Delsarte–Yudin and Cohn–Woo three-point bounds for 11 particles on the sphere S² with the image-screened repulsion 1/r − 1/√(r² + 0.25)

N = 11 classical particles lie on the unit sphere in ℝ³, and r is the chord between two. The energy E sums 1/r − 1/√(r² + 0.25) over all 55 pairs, and E₀ is its minimum.

Bounds are rounded outwards (lower ones down, upper ones up). The percentages that pairs and triples leave or close come from the printed bounds, and shares of the slack are rounded so that they add up.

Write 1/r − 1/√(r² + 0.25) as f(t), with t = x·y = 1 − r²/2. The zonal polynomials of S² are P₁ = t, P₂ = (3t² − 1)/2, P₃ = (5t³ − 3t)/2, P₄ = (35t⁴ − 30t² + 3)/8, P₅ = (63t⁵ − 70t³ + 15t)/8, … By the addition theorem, each structure factor S_k = 1 + (2/11) Σ_pairs P_k(t) is a sum of squares. For h = Σ c_k P_k,
E = 60.5 c₀ − 5.5 h(1) + Σ_pairs (f − h) + 5.5 Σ_(k≥1) c_k S_k,
so E₀ ≥ 60.5 c₀ − 5.5 h(1) if h ≤ f and c₁, c₂, … ≥ 0.

Where should h touch f? The uniform moments are ⟨t^j⟩ = 0, 1/3, 0, 1/5, 0, … If S₁ to S_m vanished, a particle's 10 partners would have Σ t^j = 11⟨t^j⟩ − 1 = −1, 8/3, −1, 6/5, −1, … up to j = m. Rule m, the Gauss or Radau quadrature for these sums, puts w partners at each root t of a polynomial. As f's derivatives are nonnegative, its Hermite interpolant there is an h ≤ f. Each has c_k ≥ 0, and proves E₀ ≥ 5.5 Σ w f. The last column is the rule's own 1 + Σ w P_(m+1)(t), which no real configuration can make negative. All entries are calculated from the unrounded t and w.
m | polynomial | t (w) | f(t) | lower bound | S_(m+1)
1 | 10t + 1 | −1/10 (10) | 0.03532 | 1.942 | −3.9
2 | (t + 1)(27t − 5) | −1 (2.41), 5/27 (7.59) | 0.01493, 0.05395 | 2.450 | −3.4
3 | 21t² + 6t − 5 | −0.651 (4.58), 0.366 (5.42) | 0.01971, 0.07634 | 2.772 | −1.2
4 | (t + 1)(25t² + 2t − 5) | −1 (0.81), −0.489 (4.39), 0.409 (4.8) | 0.01493, 0.02289, 0.08414 | 2.8387 | 0.92
At m = 5, 10t³ + 15t² − 3 has a root outside (−1, 1). Rule 4 has S₆ = 4.7, S₇ = −0.66, S₈ = 0.12, S₉ = 0.40, S₁₀ = 1.5. Imposing S_k ≥ 0 up to k = 18 gives 2.8428.

For an explicit h of degree 4, round the nodes to −1, −0.5, −0.5, 0.4, 0.4 (doubled where h is tangent). Calculated unrounded and shown to 6 decimals, f's divided differences are
order 0: 0.014929, 0.02265, 0.02265, 0.082416, 0.082416
order 1: 0.015443, 0.021773, 0.066407, 0.187998
order 2: 0.012661, 0.049593, 0.135102
order 3: 0.02638, 0.09501
order 4: 0.049021
h = 0.014929 + 0.015443(t + 1) + 0.012661(t + 1)(t + 0.5) + 0.02638(t + 1)(t + 0.5)² + 0.049021(t + 1)(t + 0.5)²(t − 0.4)
= 0.038395 + 0.055154t + 0.087481t² + 0.104814t³ + 0.049021t⁴
= 0.077359 + 0.118042 P₁ + 0.086333 P₂ + 0.041926 P₃ + 0.011205 P₄.
Here f − h = (t + 1)(t + 0.5)²(t − 0.4)² f⁽⁵⁾(ξ)/120 ≥ 0, h(1) = 0.3349 and E₀ ≥ 2.838.

Could real particles follow rule 4? Call its shells A, B, C. The polynomials ℓ_a = Σ ℓ_ak P_k that are 1 on shell a and 0 on the others are 0.1852 + 0.1111 P₁ + 0.9259 P₂, 0.1649 − 1.2879 P₁ − 1.4528 P₂, 0.6499 + 1.1768 P₁ + 0.5269 P₂. Sums of their products would be uniform averages, so a pair in shell c, at t, would carry 11 Σ ℓ_ak ℓ_bk P_k(t)/n_k − ℓ_a(1)δ_bc − ℓ_b(1)δ_ac triangles with the other sides a and b, where n_k = 1, 3, 5 counts harmonics. The table uses the unrounded t and ℓ, and takes each triangle on one of its sides.
ab on c | Gram determinant | count
AA on A | −4 | −0.226
AB on A | −2.217 | 0.477
AC on A | −0.349 | −0.436
BB on A | −0.956 | −1.14
BC on A | −0.006 | 5.052
CC on A | −0.669 | 0.179
BB on B | 0.049 | 1.82
BC on B | 0.55 | 1.781
CC on B | 0.263 | 2.077
CC on C | 0.635 | 1.864
The count is negative for AA on A, AC on A and BB on A. The count is positive, although a negative determinant forbids the triangle, for AB on A, BC on A and CC on A.

For three distinct particles x, y, z let u = x·y, v = x·z, p = y·z − uv and q = (1 − u²)(1 − v²). The zonal polynomials of the azimuths about x become Q₀ = 1, Q₁ = p, Q₂ = 2p² − q, Q₃ = 4p³ − 3pq, Q₄ = 8p⁴ − 8p²q + q², Q₅ = 16p⁵ − 20p³q + 5pq², … Averaged over triples, M_k[i, j] = 9⟨u^i v^j Q_k⟩ + ⟨u^(i+j) (1 − u²)^k⟩ is positive semidefinite, by the same addition theorem, and the Gram determinant requires q ≥ p². A semidefinite program adds this up to total degree D, and interval arithmetic verifies its bound.
D | moments | nearest shells t (w) with w > 0.06, uncertified | lower bound | seconds
8 | 40 | …, −0.91 (0.1), −0.68 (1), −0.43 (3.5), 0.21 (0.2), 0.42 (4.6) | 2.8476 | 0.2
10 | 66 | …, −0.7 (0.6), −0.46 (3.5), −0.02 (0.4), 0.41 (3.8), 0.49 (0.7) | 2.8581 | 0.4
12 | 101 | …, −0.53 (2.1), −0.39 (1.9), 0.15 (0.6), 0.42 (4.1), 0.54 (0.2) | 2.8629 | 0.9
14 | 146 | …, −0.65 (0.5), −0.45 (3.4), −0.07 (0.3), 0.27 (0.8), 0.44 (3.8) | 2.8653 | 3.1
16 | 203 | …, −0.48 (2.8), −0.35 (0.9), 0.16 (0.5), 0.38 (1.6), 0.46 (2.6) | 2.8666 | 20

The best of 1000 numerical descents has, numerically, the point group C2v and 5 kinds of site (4 + 2 + 2 + 2 + 1), with t from −0.999 to 0.513. Its verified energy gives 2.8666 ≤ E₀ ≤ 2.8865. Pairs alone leave 1.5% of the upper bound. Triples close 11.0% of that at D = 8, 35.0% at D = 10, 46.0% at D = 12, 51.5% at D = 14 and 54.5% at D = 16, leaving 0.69%.

At D = 10 the gain over pairs (uncertified) falls to 94% without M₀, 5% without M₁, 35% without M₂, 29% without M₃ and 86% without M₄. It stays above 95% without any one of q ≥ p² and M₅. At D = 16, S₁ to S₈ are 0.00042, 0.0080, 0.00052, 0.11, 1.1, 3.7, 0.18, 0.19 in the relaxed optimum and 0.00024, 0.0075, 0.022, 0.12, 1.2, 3.3, 0.29, 0.23 in the trial. On the trial, the certificate's slack comes from M₃ (27%), M₄ (20%), M₂ (18%), penalized triangles (16%), M₀ (13%), M₁ (6%) and smaller terms (under 1%). No pair's slack can exceed the gap, so interval bounds on it show that a ground state has every r ≥ 0.5.